Three lower bounds compared for a quadratic-plus-sextic potential in three dimensions

(a) A particle in three dimensions has H = −∇² + V with V = 2r⁶ − r²/4 (ħ²/2m = 1). E₀ is its lowest energy. Bound E₀ by a solvable potential, by a factorization and by Temple's inequality.
(b) As in (a), with V = 2r⁶ − 2r².

Bounds are rounded outwards (lower ones down, upper ones up), and energy variances are rounded up. Gaps, percentages and ratios of misses come from the rounded numbers as printed.

(a) The ground state has no node, so work among radial states. Here ∇²ψ = ψ″ + 2ψ′/r, with weight r².

The harmonic potential V₀ = 4r² has levels eₙ = 2(4n + 3). Since
  V − V₀ + 5/2 = 2r⁶ − 17r²/4 + 5/2 = 2r²(r² − 1)² + 4(r² − 25/32)² + 15/256 ≥ 0
min–max gives E₀ ≥ 6 − 5/2 = 7/2.

For real W(r), integrating ‖ψ′ + Wψ‖² by parts gives H = A†A + U, with A = d/dr + W and U = V + div W − W², where div W = W′ + 2W/r (it is enough to treat ψ that vanish near r = 0). As A†A ≥ 0, E₀ ≥ inf U, and a number lies under U if the difference can be written with no negative term. With W = br³ + ar, U = (2 − b²)r⁶ − 2abr⁴ + (−a² + 5b − 1/4)r² + 3a, and inf U is largest near a = 1.60 and b = 0.833. For W = 4r³/5 + 8r/5,
  div W = 4r² + 24/5 and W² = 16r⁶/25 + 64r⁴/25 + 64r²/25
  U = 34r⁶/25 − 64r⁴/25 + 119r²/100 + 24/5
  U − 19/4 = 34r⁶/25 − 64r⁴/25 + 119r²/100 + 1/20 = (r² − 1)²(34r²/25 + 31/1600) + (9/64)(r² − 7/15)² ≥ 0
so E₀ ≥ 19/4 = 4.75.

Let E₁ be the next level in this sector. The harmonic potential V₀ = 9r² has levels eₙ = 3(4n + 3). Since
  V − V₀ + 125/16 = 2r⁶ − 37r²/4 + 125/16 = (r² − 5/4)²(2r² + 5) + r²/8 ≥ 0
min–max gives E₁ ≥ 21 − 125/16 = 211/16 > 13. If E₁ ≥ ρ, then (H − E₀)(H − ρ) ≥ 0, so a state of mean energy η < ρ and variance σ² gives Temple's bounds η − σ²/(ρ − η) ≤ E₀ ≤ η.

For ψ = φ = e^(−3r²/2), (H − 9)ψ = (2r⁶ − 37r²/4)φ. Averaging over the normalized φ², ⟨rⁿ⁺²⟩/⟨rⁿ⟩ = (n + 3)/6, so ⟨r²⟩ = 1/2, ⟨r⁴⟩ = 5/12, ⟨r⁶⟩ = 35/72, ⟨r⁸⟩ = 35/48 and ⟨r¹²⟩ = 5005/1728. Then
  (ψ, (H − 9)ψ) = ⟨2r⁶ − 37r²/4⟩ = 35/36 − 37/8 = −263/72
  ‖(H − 9)ψ‖² = ⟨4r¹² − 37r⁸ + 1369r⁴/16⟩ = 5005/432 − 1295/48 + 6845/192 = 35005/1728
so η = 9 − 263/72 = 385/72 and σ² = 35005/1728 − (263/72)² < 6.92. Thus E₀ ≥ 385/72 − 6.92/(13 − 385/72) > 4.44.

So 4.75 ≤ E₀ ≤ 5.35, a gap of 12% of the zero-point energy (5.04). Numerically (uncertified) E₀ ≈ 5.008. On the same scale the lower bounds 3.50, 4.75 and 4.44 miss it by 30%, 5.1% and 11%, and the upper by 6.8%. Here the factorization comes 0.568/0.258 ≈ 2.2 times closer than Temple's inequality.

(b) The harmonic potential V₀ = 4r² has levels eₙ = 2(4n + 3). Since
  V − V₀ + 4 = 2r⁶ − 6r² + 4 = (r² − 1)²(2r² + 4) ≥ 0
min–max gives E₀ ≥ 6 − 4 = 2.

With W = br³ + ar, U = (2 − b²)r⁶ − 2abr⁴ + (−a² + 5b − 2)r² + 3a, and inf U is largest near a = 1.23 and b = 0.961. For W = 24r³/25 + 31r/25,
  div W = 24r²/5 + 93/25 and W² = 576r⁶/625 + 1488r⁴/625 + 961r²/625
  U = 674r⁶/625 − 1488r⁴/625 + 789r²/625 + 93/25
  U − 2289/625 = (r² − 9/8)²(674r²/625 + 91/2000) + (1/10000)(r² − 3/8)² ≥ 0
so E₀ ≥ 2289/625 > 3.66.

The harmonic potential V₀ = 9r² has levels eₙ = 3(4n + 3). Since
  V − V₀ + 10 = 2r⁶ − 11r² + 10 = (r² − 4/3)²(2r² + 119/24) + (3/8)(r² − 16/9)² ≥ 0
min–max gives E₁ ≥ 21 − 10 = 11.

For ψ = φ = e^(−3r²/2), (H − 9)ψ = (2r⁶ − 11r²)φ. Averaging over the normalized φ², ⟨rⁿ⁺²⟩/⟨rⁿ⟩ = (n + 3)/6, so ⟨r²⟩ = 1/2, ⟨r⁴⟩ = 5/12, ⟨r⁶⟩ = 35/72, ⟨r⁸⟩ = 35/48 and ⟨r¹²⟩ = 5005/1728. Then
  (ψ, (H − 9)ψ) = ⟨2r⁶ − 11r²⟩ = 35/36 − 11/2 = −163/36
  ‖(H − 9)ψ‖² = ⟨4r¹² − 44r⁸ + 121r⁴⟩ = 5005/432 − 385/12 + 605/12 = 12925/432
so η = 9 − 163/36 = 161/36 and σ² = 12925/432 − (163/36)² = 6103/648. Thus E₀ ≥ 161/36 − (6103/648)/(11 − 161/36) = 8543/2820 > 3.02.

So 3.66 ≤ E₀ ≤ 4.48, a gap of 18% of the zero-point energy (4.66). Numerically (uncertified) E₀ ≈ 3.890. On the same scale the lower bounds 2.00, 3.66 and 3.02 miss it by 41%, 4.9% and 19%, and the upper by 13%. Here the factorization comes 0.87/0.23 ≈ 3.8 times closer than Temple's inequality.